Bound states of a network with 13 attractive vertices and three leads

The wires are AB, DE, HK, HN, JM, KN, MN of length 1; AC, BD, EF, FG, FH, GI, GJ, IL, KL of length 2. Half-infinite leads start at I, J and K. A continuous ψ has the energy ∫ψ′² + Σαψ(vertex)², with α = −2 at A, B, C, D, E, G, H, I, J, K, L, M and N; α = 0 at F. Count the levels λ = −κ² below the continuum, and bound them.

Bounds on λ and κ are rounded outwards (lower ones down, upper ones up), and for the supersolution κ coth κℓ is rounded down and κ/sinh κℓ up. Percentages and factors come from the printed bounds, and are rounded up.

For given vertex values, named after the vertices, the least energy is approached with ψ linear on the wires and nearly constant on the leads:

−A²/2 − B²/2 − 3C²/2 − D²/2 − E²/2 + 3F²/2 − G²/2 + H²/2 − I² − J²/2 + K²/2 − L² + N² − 2AB − AC − BD − 2DE − EF − FG − FH − GI − GJ − 2HK − 2HN − IL − 2JM − KL − 2KN − 2MN
= −(3/2)(C + A/3)² − (1/3)(A + 3B)² + (5/2)(B − D/5)² − (3/5)(D + 5E/3)² + (7/6)(E − 3F/7)² + (9/7)(F − 7G/18 − 7H/18)² − (I + G/2 + L/2)² − (1/2)(J + G + 2M)² − (3/4)(L − G/3 + 2K/3)² + 2(M + G/2 − N/2)² − (13/36)(G + 7H/13 + 6K/13 − 18N/13)² + (16/39)(H − 71K/32 − 99N/32)² − (71/64)(K + 259N/71)² + (854/71)N².

With eight negative squares, there are exactly eight negative levels.

Cutting every wire at its midpoint lowers all levels, and forcing ψ = 0 at a vertex's neighbours raises the lowest. Either way, each attractive vertex is left at the centre of a star, whose κ solves one equation.

vertex | cut star | pinned star
A, B, D, E | κ[tanh(κ/2) + tanh(κ)] = 2, κ ≤ 1.362 | κ[coth(κ) + coth(2κ)] = 2, κ ≥ 0.742
C | κ[tanh(κ)] = 2, κ ≤ 2.066 | κ[coth(2κ)] = 2, κ ≥ 1.99
G | κ[3 tanh(κ)] = 2, κ ≤ 0.92 | κ[3 coth(2κ)] = 2, κ ≥ 0.517
H | κ[2 tanh(κ/2) + tanh(κ)] = 2, κ ≤ 1.107 | unbound: Σ1/ℓ = 5/2 ≥ 2
I | κ[1 + 2 tanh(κ)] = 2, κ ≤ 0.843 | κ[1 + 2 coth(2κ)] = 2, κ ≥ 0.583
J | κ[1 + tanh(κ/2) + tanh(κ)] = 2, κ ≤ 0.926 | κ[1 + coth(κ) + coth(2κ)] = 2, κ ≥ 0.368
K | κ[1 + 2 tanh(κ/2) + tanh(κ)] = 2, κ ≤ 0.818 | unbound: Σ1/ℓ = 5/2 ≥ 2
L | κ[2 tanh(κ)] = 2, κ ≤ 1.2 | κ[2 coth(2κ)] = 2, κ ≥ 0.957
M | κ[2 tanh(κ/2)] = 2, κ ≤ 1.544 | unbound: Σ1/ℓ = 2 ≥ 2
N | κ[3 tanh(κ/2)] = 2, κ ≤ 1.223 | unbound: Σ1/ℓ = 3 ≥ 2

So −4.27 ≤ λ₁ ≤ −3.96.

For given vertex values, the least energy plus κ²∫ψ² is a quadratic form. Its matrix Q has the diagonal α + κ×(leads) + Σκ coth κℓ and the off-diagonals −κ/sinh κℓ. At κ = 2.01, (κ coth κℓ, κ/sinh κℓ) is (2.083, 0.549) for ℓ = 1; (2.011, 0.073) for ℓ = 2. Rounded down and applied to (1, 1, 20, 1, 1, 1, 1, 1, 1, 1, 1, 1, 1, 1), Q gives

A: 2.094×1 − 0.549×1 − 0.073×20 = 0.085
B: 2.094×1 − 0.549×1 − 0.073×1 = 1.472
C: 0.011×20 − 0.073×1 = 0.147
D: 2.094×1 − 0.073×1 − 0.549×1 = 1.472
E: 2.094×1 − 0.549×1 − 0.073×1 = 1.472
F: 6.033×1 − 0.073×(1 + 1 + 1) = 5.814
G: 4.033×1 − 0.073×(1 + 1 + 1) = 3.814
H: 4.177×1 − 0.073×1 − 0.549×(1 + 1) = 3.006
I: 4.032×1 − 0.073×(1 + 1) = 3.886
J: 4.104×1 − 0.073×1 − 0.549×1 = 3.482
K: 6.187×1 − 0.549×(1 + 1) − 0.073×1 = 5.016
L: 2.022×1 − 0.073×(1 + 1) = 1.876
M: 2.166×1 − 0.549×(1 + 1) = 1.068
N: 4.249×1 − 0.549×(1 + 1 + 1) = 2.602

Such a positive vector with no negative row (a supersolution) makes Q positive semidefinite, so λ₁ ≥ −4.0401. In general Q has one negative pivot for each level below −κ². Take the pivots from A to N.

At κ = 2.002 they are 2.08, 1.93, 0.00057, 2.08, 1.93, 6.01, 4.01, 4.16, 4.01, 4.08, 6.09, 2.00, 2.08, 3.95, and at 2.001 the negative one is C's −0.00043, so −4.0081 ≤ λ₁ ≤ −4.0040.
At κ = 1.318 they are 0.853, 0.176, −0.873, 0.686, 0.011, 0.819, 1.95, 2.33, 1.96, 2.15, 3.44, 0.634, 0.774, 1.27, and at 1.317 the negative ones are C's −0.88 and F's −7.3, so −1.7372 ≤ λ₂ ≤ −1.7344.
At κ = 1.211 they are 0.677, −0.249, −0.581, 0.949, 0.017, 0.903, 1.64, 2.07, 1.64, 1.86, 3.03, 0.416, 0.556, 0.496, and at 1.21 the negative ones are B's −0.25, C's −0.58 and F's −1.2, so −1.4666 ≤ λ₃ ≤ −1.4641.
At κ = 1.163 they are 0.600, −0.481, −0.705, 0.740, −0.277, 3.75, 1.54, 2.00, 1.50, 1.73, 2.85, 0.317, 0.454, 0.012, and at 1.162 the negative ones are B's −0.49, C's −0.71, E's −0.28 and N's −0.00016, so −1.3526 ≤ λ₄ ≤ −1.3502.
At κ = 1.013 they are 0.370, −1.57, −0.904, 0.429, −1.30, 3.20, 1.12, 1.67, 1.04, 1.31, 2.27, −0.0060, 0.116, 2.08, and at 1.012 the negative ones are B's −1.6, C's −0.91, E's −1.3, L's −0.0083 and N's −0.069, so −1.0262 ≤ λ₅ ≤ −1.0241.
At κ = 0.793 they are 0.064, −12.7, −1.13, 0.087, −9.27, 2.60, 0.543, 1.22, 0.306, 0.497, 1.39, −0.866, −1.01, 0.022, and at 0.792 the negative ones are B's −13, C's −1.1, E's −9.4, L's −0.88, M's −1.0 and N's −0.0021, so −0.6289 ≤ λ₆ ≤ −0.6272.
At κ = 0.632 they are −0.129, 6.69, −1.28, −0.130, 6.61, 2.20, 0.157, 0.903, −0.879, 0.634, 0.696, −0.802, −0.575, 0.086, and at 0.631 the negative ones are A's −0.13, C's −1.3, D's −0.13, I's −0.90, L's −0.81, M's −0.59 and N's −0.014, so −0.3995 ≤ λ₇ ≤ −0.3981.
At κ = 0.292 they are −0.416, 1.92, −1.56, −0.484, 1.59, 1.53, −0.480, 0.510, −0.172, 1.35, −1.24, −0.469, 2.23, 0.023, and at 0.291 the negative ones are A's −0.42, C's −1.6, D's −0.48, G's −0.48, I's −0.17, K's −1.2, L's −0.47 and N's −0.044, so −0.08527 ≤ λ₈ ≤ −0.08468.

Against those upper bounds, κ² of the deepest cut stars overstates the binding energies by at most 6.7%, 38%, 27%, 38%, 82%, a factor of 3.0, a factor of 3.8 and a factor of 18, and the supersolution, with κ set just above the numerical ground state's, overstates the first by at most 0.91%.